Delsarte–Yudin and Cohn–Woo three-point bounds for 40 axes on ℝP⁶ with the Riesz repulsion 1/r⁴

N = 40 undirected axes in ℝ⁷ act as classical particles. Two at an angle θ have the distance r = sin θ. The energy E sums 1/r⁴ over all 780 pairs, and E₀ is its minimum.

Bounds are rounded outwards (lower ones down, upper ones up). The percentages that pairs and triples leave or close come from the printed bounds.

With t = cos²θ, a pair has f(t) = 1/(1 − t)². The zonal polynomials of ℝP⁶ are P₁ = (7t − 1)/6, P₂ = (33t² − 18t + 1)/16, P₃ = (143t³ − 143t² + 33t − 1)/32, P₄ = (4199t⁴ − 6188t³ + 2730t² − 364t + 7)/384, … By the addition theorem, each structure factor S_k = 1 + (1/20) Σ_pairs P_k(t) is a sum of squares. For h = Σ c_k P_k,
E = 800 c₀ − 20 h(1) + Σ_pairs (f − h) + 20 Σ_(k≥1) c_k S_k,
so E₀ ≥ 800 c₀ − 20 h(1) if h ≤ f and c₁, c₂, … ≥ 0.

Where should h touch f? The uniform moments are ⟨t^j⟩ = 1/7, 1/21, 5/231, … If S₁ to S_m vanished, a particle's 39 partners would have Σ t^j = 40⟨t^j⟩ − 1 = 33/7, 19/21, −31/231, … up to j = m. Rule m, the Gauss or Radau quadrature for these sums, puts w partners at each root t of a polynomial. As f's derivatives are nonnegative, its Hermite interpolant there is an h ≤ f. Each has c_k ≥ 0, and proves E₀ ≥ 20 Σ w f. The last column is the rule's own 1 + Σ w P_(m+1)(t), which no real configuration can make negative. All entries are calculated from the unrounded t and w.
m | polynomial | t (w) | f(t) | lower bound | S_(m+1)
1 | 91t − 11 | 0.121 (39) | 1.294 | 1009.2 | −0.69
2 | t(99t − 19) | 0 (14.44), 0.192 (24.56) | 1.000, 1.531 | 1041.06 | 1.4
At m = 3, 99t² + 72t − 11 has a root outside (0, 1). Rule 2 has S₄ = 1.2, S₅ = 0.54, S₆ = 1.4, S₇ = 0.84, S₈ = 1.0, and nothing negative up to k = 14, so by duality those degrees add nothing.

For an explicit h of degree 2, round the nodes to 0, 0.2, 0.2 (doubled where h is tangent). Calculated unrounded and shown to 5 decimals, f's divided differences are
order 0: 1, 1.5625, 1.5625
order 1: 2.8125, 3.90625
order 2: 5.46875
h = 1 + 2.8125t + 5.46875t(t − 0.2)
= 1 + 1.71875t + 5.46875t²
= 1.50595 + 4.03003 P₁ + 2.65152 P₂.
Here f − h = t(t − 0.2)² f⁽³⁾(ξ)/6 ≥ 0, h(1) = 8.1875 and E₀ ≥ 1041.0.

Could real particles follow rule 2? Call its shells A, B. The polynomials ℓ_a = Σ ℓ_ak P_k that are 1 on shell a and 0 on the others are 0.2556 − 4.4662 P₁, 0.7444 + 4.4662 P₁. Sums of their products would be uniform averages, so a pair in shell c, at t, would carry 40 Σ ℓ_ak ℓ_bk P_k(t)/n_k − ℓ_a(1)δ_bc − ℓ_b(1)δ_ac triangles with the other sides a and b, where n_k = 1, 27 counts harmonics. The table uses the unrounded t and ℓ.
ab on c | Gram determinant (best signs) | count
AA on A | 1 | 6.11
AB on A | 0.808 | 7.326
BB on A | 0.616 | 17.238
AA on B | 0.808 | 4.306
AB on B | 0.616 | 10.131
BB on B | 0.592 | 13.433
The counts aren't all integers.

For three distinct particles x, y, z let u = x·y, v = x·z, p = y·z − uv and q = (1 − u²)(1 − v²). The zonal polynomials of the azimuths about x become Q₀ = 1, Q₁ = p, Q₂ = (6p² − q)/5, Q₃ = (8p³ − 3pq)/5, Q₄ = (80p⁴ − 48p²q + 3q²)/35, Q₅ = (24p⁵ − 20p³q + 3pq²)/7, … Averaged over triples, for i, j of the parity of k, M_k[i, j] = 38⟨u^i v^j Q_k⟩ + ⟨u^(i+j) (1 − u²)^k⟩ is positive semidefinite, by the same addition theorem, and the Gram determinant requires q ≥ p². A semidefinite program adds this up to total degree D, and interval arithmetic verifies its bound (D = 20 lost precision and is left out).
D | moments | nearest shells t (w) with w > 0.06, uncertified | lower bound | seconds
8 | 14 | 0 (14.4), 0.19 (24.6) | no gain | 0.2
12 | 33 | 0 (14.4), 0.19 (24.6) | no gain | 0.5
16 | 63 | 0 (14.4), 0.19 (24.6) | no gain | 1.2

The best of 1000 numerical descents has, numerically, 40 inequivalent sites, with t from 1×10⁻⁶ to 0.280. Its verified energy gives 1041.06 ≤ E₀ ≤ 1043.94. Random positions average 1462.5, so the correlation energy (the amount that the upper bound saves) is 418.6. Pairs alone leave 0.69% of the correlation energy. Triples close 0% of that at D = 8, 0% at D = 12 and 0% at D = 16, leaving 0.69%.